Moment hierarchy for the transverse-field Ising ferromagnet on the bond-decorated square-octagon lattice, J = (−1, −1), h = 1.5

Spins 1/2 with Pauli matrices X, Y, Z sit on the infinite square-octagon lattice with an extra site on every bond. Its 2D cell has ten sites (A1 to A4, B1 to B4, C1, C2), and C1(0,1) is C1 shifted by (0,1) cells. Each cell's twelve bonds form two symmetry classes:
class 1, J₁ = −1: A1–B1, A1–B2, A2–B1, A2–B3, A3–B3, A3–B4, A4–B2, A4–B4 (making octagons)
class 2, J₂ = −1: A1–C1, A2–C2, A3–C1(0,1), A4–C2(1,0) (making three-site paths)
H = Σ J ZᵢZⱼ − h Σ Xᵢ counts each bond once, with h = 1.5. Bound the ground-state energy per site, e.

Bounds and proved ranges are rounded outwards (lower ends down, upper ends up), and a tiny safety margin can shift even round values. Gaps and percentages come from the printed numbers.

Let z₁, z₂ be the means of ⟨ZZ⟩ over each class and x(A), x(B), x(C) those of ⟨X⟩ over each letter's sites. Then e = −0.8 z₁ − 0.4 z₂ − 0.6 x(A) − 0.6 x(B) − 0.3 x(C). Squares give a first bound. Products are symmetrized, so that anticommuting strings cancel, and a string outside H is bounded by ±1.
Call A1 site 0 and B1, B2, C1 sites 1 to 3, with T₁ = Z₀Z₁+Z₀Z₂, T₂ = Z₀Z₃ and T₃ = X₀. For V = −1.28 + 0.26 T₁ + 0.27 T₂ + T₃,
  0 ≤ V² = 1.6384 − 0.6656 T₁ − 0.6912 T₂ − 2.56 T₃ + 0.0676 T₁² + 0.1404 T₁T₂ + 0.52 T₁T₃ + 0.0729 T₂² + 0.54 T₂T₃ + T₃².
On average T₁ = 2z₁, T₂ = z₂, T₃ = x(A), T₁² ≤ 4, T₁T₂ ≤ 2, T₁T₃ = 0, T₂² = 1, T₂T₃ = 0 and T₃² = 1, so −1.3312 z₁ − 0.6912 z₂ − 2.56 x(A) ≥ −3.2625.
Call B1 site 0 and A1, A2 sites 1 to 2, with T₁ = Z₀Z₁+Z₀Z₂ and T₂ = X₀. For V = −1.28 + 0.4 T₁ + T₂,
  0 ≤ V² = 1.6384 − 1.024 T₁ − 2.56 T₂ + 0.16 T₁² + 0.8 T₁T₂ + T₂².
On average T₁ = 2z₁, T₂ = x(B), T₁² ≤ 4, T₁T₂ = 0 and T₂² = 1, so −2.048 z₁ − 2.56 x(B) ≥ −3.2784.
Call C1 site 0 and A1, A3(0,−1) sites 1 to 2, with T₁ = Z₀Z₁+Z₀Z₂ and T₂ = X₀. For V = −1.28 + 0.4 T₁ + T₂,
  0 ≤ V² = 1.6384 − 1.024 T₁ − 2.56 T₂ + 0.16 T₁² + 0.8 T₁T₂ + T₂².
On average T₁ = 2z₂, T₂ = x(C), T₁² ≤ 4, T₁T₂ = 0 and T₂² = 1, so −2.048 z₂ − 2.56 x(C) ≥ −3.2784.
Multiplying by 0.234375, 0.234375 and 0.1162 and adding gives e ≥ −1.91398 + R, with the remainder R = −0.008 z₁ − 0.00003 z₂ − 0.00253 x(C) (rounded away from zero). Since z₁ ≤ 1, z₂ ≤ 1 and x(C) ≤ 1, R ≥ −0.01056. So e ≥ −1.9246.

Any state bounds e from above. These repeat a unit along the given cell vectors, perhaps with commuting or disjoint gates on top, so that interval arithmetic can evaluate them on the infinite lattice.
optimized unit | repeated by | e ≤
ten unentangled spins | (1,0) (0,1) | −1.6770
ten spins with 12 commuting gates exp(−iθSᶻSᶻ), one a bond, in local axes | (1,0) (0,1) | −1.7077
one 11-site and one 9-site cluster | (1,0) (0,2) | −1.7054
two 10-site clusters joined by four 4-site gates | (1,1) (1,−1) | −1.7166

The matrix ⟨P†Q⟩ over any list of operators is positive semidefinite in every state. A ground state averaged over symmetries keeps its energy, so entries can be equated under translations and 8 point operations, and many vanish or coincide by spin symmetries and time reversal. Optimizing over the remaining entries, or moments, is a semidefinite program, whose dual certificate is verified in interval arithmetic. Lists are centred on A1, B1 and C1, with 1 included, and reach is the sum of an operator's sites' distances from the centre, in bonds. For example, with A1, B1, C1, B2 as sites 0 to 3, the matrix's real part includes
P \ Q | Z₀ | Z₁ | Z₂ | Z₃ | iY₀
Z₀ | 1 | z₁ | z₂ | z₁ | x(A)
Z₁ | z₁ | 1 | ⟨Z₁Z₂⟩ | ⟨Z₁Z₃⟩ | 0
Z₂ | z₂ | ⟨Z₁Z₂⟩ | 1 | ⟨Z₁Z₂⟩ | 0
Z₃ | z₁ | ⟨Z₁Z₃⟩ | ⟨Z₁Z₂⟩ | 1 | 0
iY₀ | x(A) | 0 | 0 | 0 | 1

rung | operators added (how many at each centre) | moments | e ≥ | relative gap to −1.7166 | uncertified z₁, z₂, x(A), x(B), x(C) | seconds
1 | X, Y, Z to reach 1 (12+9+9); H's own bond strings to reach 1 (3+2+2) | 26 | −1.8143 | 5.7% | 0.58, 0.58, 0.70, 0.77, 0.77 | <0.1
2 | X, Y, Z to reach 3 (39+33+33); H's own bond strings to reach 5 (12+10+10) | 162 | −1.7599 | 2.5% | 0.56, 0.56, 0.68, 0.76, 0.76 | 0.1
3 | other Pauli strings on bonds to reach 3 (48+48+48) | 521 | −1.7364 | 1.2% | 0.51, 0.51, 0.71, 0.78, 0.78 | 0.3
4 | products of spins two steps apart to reach 2 (54+45+45) | 999 | −1.7336 | 0.99% | 0.50, 0.50, 0.71, 0.79, 0.79 | 1
5 | three-spin products to reach 2 (81+27+27) | 1246 | −1.7325 | 0.93% | 0.49, 0.49, 0.72, 0.79, 0.79 | 2
6 | X, Y, Z to reach 6 (105+108+105); other Pauli strings on bonds to reach 5 (96+80+80) | 4476 | −1.7252 | 0.50% | 0.49, 0.49, 0.72, 0.79, 0.79 | 24
Three-spin products live on connected triples.

Starting from rung 5's −1.7325, each group of operators is either dropped or extended by one shell, and the extensions' gains were used to choose rung 6:
operators | e ≥ if dropped | next reach (how many) | moments | e ≥ if extended
X, Y, Z | −1.7423 | 4 (54+54+57) | 1812 | −1.7288
H's own bond strings | −1.7325 | 7 (18+18+18) | 1474 | −1.7325
other Pauli strings on bonds | −1.7340 | 5 (96+80+80) | 2246 | −1.7311
products of spins two steps apart | −1.7334 | 4 (108+99+99) | 2353 | −1.7315
three-spin products | −1.7336 | 3 (162+135+135) | 1806 | −1.7318
Dropping X, Y, Z costs most, 0.0098 or 62% of that rung's gap. Of the extensions that were run, that of X, Y, Z gains most, 0.0037 or 23% of that rung's gap. Adding other Pauli strings on bonds gained 0.0235 at first, but only 0.0015 of that is lost by dropping them now.

Rung 6 raises the −1.9246 worked out above to −1.7252, with a separate certificate that isn't printed. So −1.7252 ≤ e ≤ −1.7166, which is 0.0396 to 0.0482 below the unentangled state's −1.6770. Quantum Monte Carlo on 1000 sites at temperature 1/10 gives an uncertified −1.7182 ± 0.0004. Minimizing and maximizing a mean under rung 5 and e ≤ −1.7166 bounds it too.
symmetry-averaged mean | rung 6, uncertified | best trial state | proved range
z₁ | 0.488 | 0.494 | 0.322 to 0.657
z₂ | 0.486 | 0.485 | 0.288 to 0.680
x(A) | 0.718 | 0.708 | not run
x(B) | 0.787 | 0.780 | not run
x(C) | 0.789 | 0.783 | 0.589 to 0.927
ZZ on A1–A2 (2 steps) | 0.417 | not run | 0.152 to 0.684
ZZ on A1–A3(0,−1) (2 steps) | 0.410 | not run | 0.112 to 0.691
ZZ on A1–B3 (3 steps) | 0.346 | not run | 0.064 to 0.609
ZZ on A1–C2 (3 steps) | 0.337 | not run | not run
ZZ on A1–A3 (4 steps) | 0.373 | not run | not run

At other values of h, rung 5 and a state with commuting gates, its repeating unit and angles chosen afresh for each row, give these bounds, beside some of the rung's uncertified means:
h | e ≥ | e ≤ | relative gap | x(A) | x(B) | x(C) | ZZ on A1–A2
0 | −1.2001 | −1.1999 | 0.017% | 0.00 | 0.00 | 0.00 | 1.00
0.5 | −1.2545 | −1.2542 | 0.024% | 0.17 | 0.25 | 0.25 | 0.97
1 | −1.4247 | −1.4199 | 0.34% | 0.41 | 0.51 | 0.51 | 0.82
2 | −2.1579 | −2.1425 | 0.72% | 0.89 | 0.92 | 0.92 | 0.15
2.5 | −2.6232 | −2.6160 | 0.28% | 0.94 | 0.96 | 0.96 | 0.08
3.5 | −3.5867 | −3.5842 | 0.070% | 0.97 | 0.98 | 0.98 | 0.03